An electron in a layer with a magnetic field: Temple and Lehmann bounds

In effective atomic units, H = −½ d²/dz² + 2z² acts in the 1D continuum region 0 < z < 2, with ψ = 0 on both walls. A magnetic field B = 2 lies in the plane of the walls, and the momentum along them centres its parabola at z = 0. Enclose E, the lowest level.

Bounds, including intermediate ones, are rounded outwards (lower ones down, upper ones up). Gaps and percentages come from the printed numbers.

If E < ρ ≤ E₂, the second level, then (H − E)(H − ρ) ≥ 0. That gives Temple's E ≥ ⟨H⟩ − variance/(ρ − ⟨H⟩) whenever ⟨H⟩ < ρ. Since 2z² ≥ 0, and the second level without it is at least 4.934, E₂ ≥ 4.934. Rounding down, take ρ = 4.9.

Put z = 2x and write ψ = f(x). On 0 < x < 1,
  Hf = [−f″ + 64x² f]/8.
The measure is dx, and f needs f(0) = 0 and f(1) = 0. The first four basis functions are
  f₁ = x − x²,  Hf₁ = 1/4 + 8x³ − 8x⁴
  f₂ = x² − x³,  Hf₂ = −1/4 + (3/4)x + 8x⁴ − 8x⁵
  f₃ = x³ − x⁴,  Hf₃ = −(3/4)x + (3/2)x² + 8x⁵ − 8x⁶
  f₄ = x⁴ − x⁵,  Hf₄ = −(3/2)x² + (5/2)x³ + 8x⁶ − 8x⁷
i, j | ⟨fᵢ, fⱼ⟩ | ⟨fᵢ, Hfⱼ⟩ | ⟨Hfᵢ, Hfⱼ⟩
1, 1 | 1/30 | 33/280 | 2603/5040
1, 2 | 1/60 | 23/336 | 541/1440
2, 2 | 1/105 | 61/1260 | 19081/55440
1, 3 | 1/105 | 223/5040 | 931/3168
2, 3 | 1/168 | 5/144 | 1789/6160
3, 3 | 1/252 | 149/5544 | 32269/120120
1, 4 | 1/168 | 11/360 | 8699/36960
2, 4 | 1/252 | 89/3465 | 5111/20592
3, 4 | 1/360 | 389/18480 | 32159/131040
4, 4 | 1/495 | 311/18018 | 677/2860

Alone, f₁ has ⟨H⟩ = 99/28 ≈ 3.54 and variance 2.993. Subtracting 2.993/1.36 ≈ 2.20 gives E ≥ 1.34.
The 2×2 secular equation 336ε² − 3848ε + 8637 = 0 has roots 3.0647 and 8.3878 (rounded up), so E ≤ 3.0647. Lehmann's vector, which maximizes the Temple bound, is near
  f = 3f₁ − 2f₂ = 3x − 5x² + 2x³,
  Hf = 5/4 − (3/2)x + 24x³ − 40x⁴ + 16x⁵,
with ⟨H⟩ = 1091/348 ≈ 3.135 and variance 1.154. Subtracting 1.154/1.765 ≈ 0.654 gives E ≥ 2.481.
The 3×3 secular equation 1584ε³ − 42780ε² + 317148ε − 615377 = 0 has roots 3.0610, 7.9188 and 16.028 (rounded up), so E ≤ 3.0610. Lehmann's vector is near
  f = 3f₁ − 2f₃ = 3x − 3x² − 2x³ + 2x⁴,
  Hf = 3/4 + (3/2)x − 3x² + 24x³ − 24x⁴ − 16x⁵ + 16x⁶,
with ⟨H⟩ = 17665/5588 ≈ 3.1612 and variance 0.90139. Subtracting 0.90139/1.7388 ≈ 0.5184 gives E ≥ 2.642.
The 4×4 secular equation ε⁴ − 54.62937ε³ + 934.4744ε² − 5739.248ε + 10242.81 ≈ 0 has roots 3.0279, 7.6595, 15.563 and 28.380 (rounded up), so E ≤ 3.0279. Lehmann's vector is near
  f = 4f₁ + 4f₂ − 17f₃ + 10f₄ = 4x − 21x³ + 27x⁴ − 10x⁵,
  Hf = (63/4)x − (81/2)x² + 57x³ − 168x⁵ + 216x⁶ − 80x⁷,
with ⟨H⟩ = 341135/112554 ≈ 3.0309 and variance 0.03711. Subtracting 0.03711/1.869 ≈ 0.0199 gives E ≥ 3.0110.

More polynomials close the gap, which is given relative to Δ = E₂ − E ≈ 4.54:
functions | Ritz upper | Temple with Ritz's vector | Lehmann lower | gap/Δ | seconds
1 | 3.6 | 1.3 | 1.3 | 0.51 | 0.001
2 | 3.07 | 2.30 | 2.48 | 0.13 | 0.002
3 | 3.07 | 2.37 | 2.64 | 0.095 | 0.002
4 | 3.028 | 2.996 | 3.012 | 0.0035 | 0.004
6 | 3.0271 | 3.0241 | 3.0257 | 3.1e-4 | 0.005
8 | 3.026982 | 3.026947 | 3.026969 | 2.9e-6 | 0.009
11 | 3.02698156785 | 3.02698156582 | 3.02698156725 | 1.3e-10 | 0.02

The lower bound that each floor gives, with four functions (the last is min Hψ/ψ for a polynomial with one node):
floor | ρ | Lehmann
potential's minimum | 4.934 | 3.0124
local energy | 7.56 | 3.0254
At ρ = 4.9, raising the lower bound from 3.012 to 3.02698156725 closes 94% of the 4-function gap.

The lowest level of H + gz is concave in g, with slope ⟨z⟩. Local-energy bounds put it above 3.10492 at g = 0.1, above 2.94859 at g = −0.1 and below 3.02699 at g = 0. The two chords give 0.7793 ≤ ⟨z⟩ ≤ 0.7840.